Effective mass along ∇x from the ground state's density, in a body-centred cubic lattice with space group Ia3̄d

In the infinite continuum, H = −∇² + (∇²√ρ)/√ρ has ground state √ρ, where

ρ = 1 − 0.7 C₁ − 0.2 C₂
C₁ = sin 2x cos y sin z + cyclic
C₂ = cos 4x + cos 4y + cos 4z

For small k along ∇x the lowest band is φ|k|². Bound φ = m/m*, which is also a mean-field condensate's superfluid fraction at this density. “+ cyclic” adds the two images, under x → y → z → x, of all the terms before it in its sum.

Bounds and percentage ranges are rounded outwards (lower limits down, upper ones up). Percentages come from the printed numbers.

For periodic u, the state √ρ exp(iκ(x + u)) has energy κ²J, where J = ⟨ρ|∇(x + u)|²⟩ is a mean over the cell. The best u is exact to order κ², so φ = min J. Subdividing the cell proves 0.09 ≤ ρ ≤ 2.05, so φ ≥ 0.09. By Cauchy–Schwarz, any conserved current also gives a lower bound. A uniform one gives φ ≥ 1/⟨1/ρ⟩ ≥ 0.69, and straight streamlines (Leggett) the mean of each line's harmonic mean, φ ≥ 0.74. At fixed x, ρ averages to 1 − 0.2 cos 4x, so the best u(x) gives the harmonic mean of that, φ ≤ 0.980.

Any u has a residual r = ∇·ρ∇(x + u), and correcting it would lower J by exactly ⟨r (−∇·ρ∇)⁻¹ r⟩. Replacing ρ there by its extremes puts the minimum between J − R/0.09 and J − R/2.05, where R = ⟨r (−∇²)⁻¹ r⟩. These 20 waves are needed, with −∇²f = tf:

wave | t | mean square
f₁ = cos 2x cos y sin z | 6 | 1/8
f₂ = cos x sin 2y cos z − sin x sin y sin 2z | 6 | 1/4
f₃ = sin 4x | 16 | 1/2
f₄ = sin 2x cos 2y + sin 2x cos 2z | 8 | 1/2
f₅ = cos 3x sin 2y cos z + sin 3x sin y sin 2z | 14 | 1/4
f₆ = cos 2x cos 3y sin z − cos 2x cos y sin 3z | 14 | 1/4
f₇ = sin x sin 3y sin 2z + cos x sin 2y cos 3z | 14 | 1/4
f₈ = sin 4x cos 2y − sin 4x cos 2z | 20 | 1/2
f₉ = sin 2x cos 4y − sin 2x cos 4z | 20 | 1/2
f₁₀ = sin 3x sin 3y sin 2z − cos 3x sin 2y cos 3z | 22 | 1/4
f₁₁ = cos 2x cos 3y sin 3z | 22 | 1/8
f₁₂ = sin 4x cos 2y cos 2z | 24 | 1/8
f₁₃ = sin 2x cos 4y cos 2z + sin 2x cos 2y cos 4z | 24 | 1/4
f₁₄ = cos 5x sin 2y cos z − sin 5x sin y sin 2z | 30 | 1/4
f₁₅ = cos 2x cos 5y sin z + cos 2x cos y sin 5z | 30 | 1/4
f₁₆ = sin x sin 5y sin 2z − cos x sin 2y cos 5z | 30 | 1/4
f₁₇ = sin 4x cos 4y + sin 4x cos 4z | 32 | 1/2
f₁₈ = cos 6x cos y sin z | 38 | 1/8
f₁₉ = cos x sin 6y cos z − sin x sin y sin 6z | 38 | 1/4
f₂₀ = sin 8x | 64 | 1/2

∇x·∇C₁ = 2 f₁ + f₂ and ∇x·∇C₂ = −4 f₃. So u = 0 has r = −1.4 f₁ − 0.7 f₂ + 0.8 f₃ and R = 1.4²×(1/8)/6 + 0.7²×(1/4)/6 + 0.8²×(1/2)/16 ≈ 0.08125, giving 0.097 ≤ φ ≤ 0.961, which gains nothing from below. Next vary u in f₁, f₂ and f₃.

−∇·(C₁∇f₁) = (3/8) f₂ + f₃ + (7/8) f₅ − (7/8) f₇ + (5/4) f₈ + (11/8) f₁₀ − (3/2) f₁₂
−∇·(C₂∇f₁) = −f₁ + f₆ + 5 f₁₅ + 7 f₁₈
−∇·(C₁∇f₂) = (3/4) f₁ − (3/8) f₂ + (1/2) f₄ + (7/8) f₅ − (7/4) f₆ + (7/8) f₇ − (5/4) f₉ + (11/8) f₁₀ − (11/4) f₁₁ − (3/2) f₁₃
−∇·(C₂∇f₂) = f₂ + f₅ + f₇ + 5 f₁₄ − 5 f₁₆ + 7 f₁₉
−∇·(C₁∇f₃) = 4 f₁ + 6 f₅ − 10 f₁₄ − 12 f₁₈
−∇·(C₂∇f₃) = 16 f₁₇ + 16 f₂₀

With coefficients c₁, c₂ and c₃, J = 1 + 0.35 c₁ + 0.35 c₂ − 0.8 c₃ + 0.775 c₁² − 0.13125 c₁c₂ − 0.7 c₁c₃ + 1.515625 c₂² + 8 c₃². Near its minimum, u = −0.22 f₁ − 0.12 f₂ + 0.04 f₃ has J ≈ 0.9238 and
r = 0.013 f₁ − 0.03025 f₂ + 0.006 f₃ − 0.042 f₄ − 0.06425 f₅ + 0.103 f₆ + 0.03725 f₇ − 0.1925 f₈ + 0.105 f₉ − 0.32725 f₁₀ + 0.231 f₁₁ + 0.231 f₁₂ + 0.126 f₁₃ − 0.4 f₁₄ − 0.22 f₁₅ + 0.12 f₁₆ + 0.128 f₁₇ − 0.644 f₁₈ − 0.168 f₁₉ + 0.128 f₂₀.
Then R ≈ 0.00740 (its largest parts being 18% from f₁₈, 18% from f₁₄ and 16% from f₁₀), so 0.841 ≤ φ ≤ 0.921. The best u has the symmetry of ∇x·∇ρ, and all such waves up to a cutoff give:

symmetrized waves in u | J ≤ | φ ≥ | φ ≤ | width/(1 − φ) | time
8 with t ≤ 16 | 0.924 | 0.845 | 0.920 | 87% | 5 ms
19 with t ≤ 26 | 0.920 | 0.874 | 0.918 | 51% | 0.9 ms
45 with t ≤ 50 | 0.915 | 0.903 | 0.915 | 14% | 1 ms
105 with t ≤ 86 | 0.9139 | 0.9109 | 0.9137 | 3.2% | 6 ms
233 with t ≤ 146 | 0.91349 | 0.91280 | 0.91346 | 0.76% | 8 ms
436 with t ≤ 224 | 0.91340 | 0.91322 | 0.91339 | 0.20% | 27 ms

So 1.09482 ≤ m*/m ≤ 1.09503. The table's percentages take 1 − φ as 0.08661. Second order in ρ − 1 gives 1 − 0.08125, which is provably too high, by 6.1% to 6.4% of 1 − φ.

Changing the modulation gives:

ρ | second order | certified φ
1 − 0.35 C₁ − 0.1 C₂ | 0.9797 | [0.9798, 0.9799]
1 + 0.35 C₁ + 0.1 C₂ | 0.9797 | [0.9781, 0.9782]
1 − 0.2 C₂ | 0.9800 | [0.9793, 0.9794]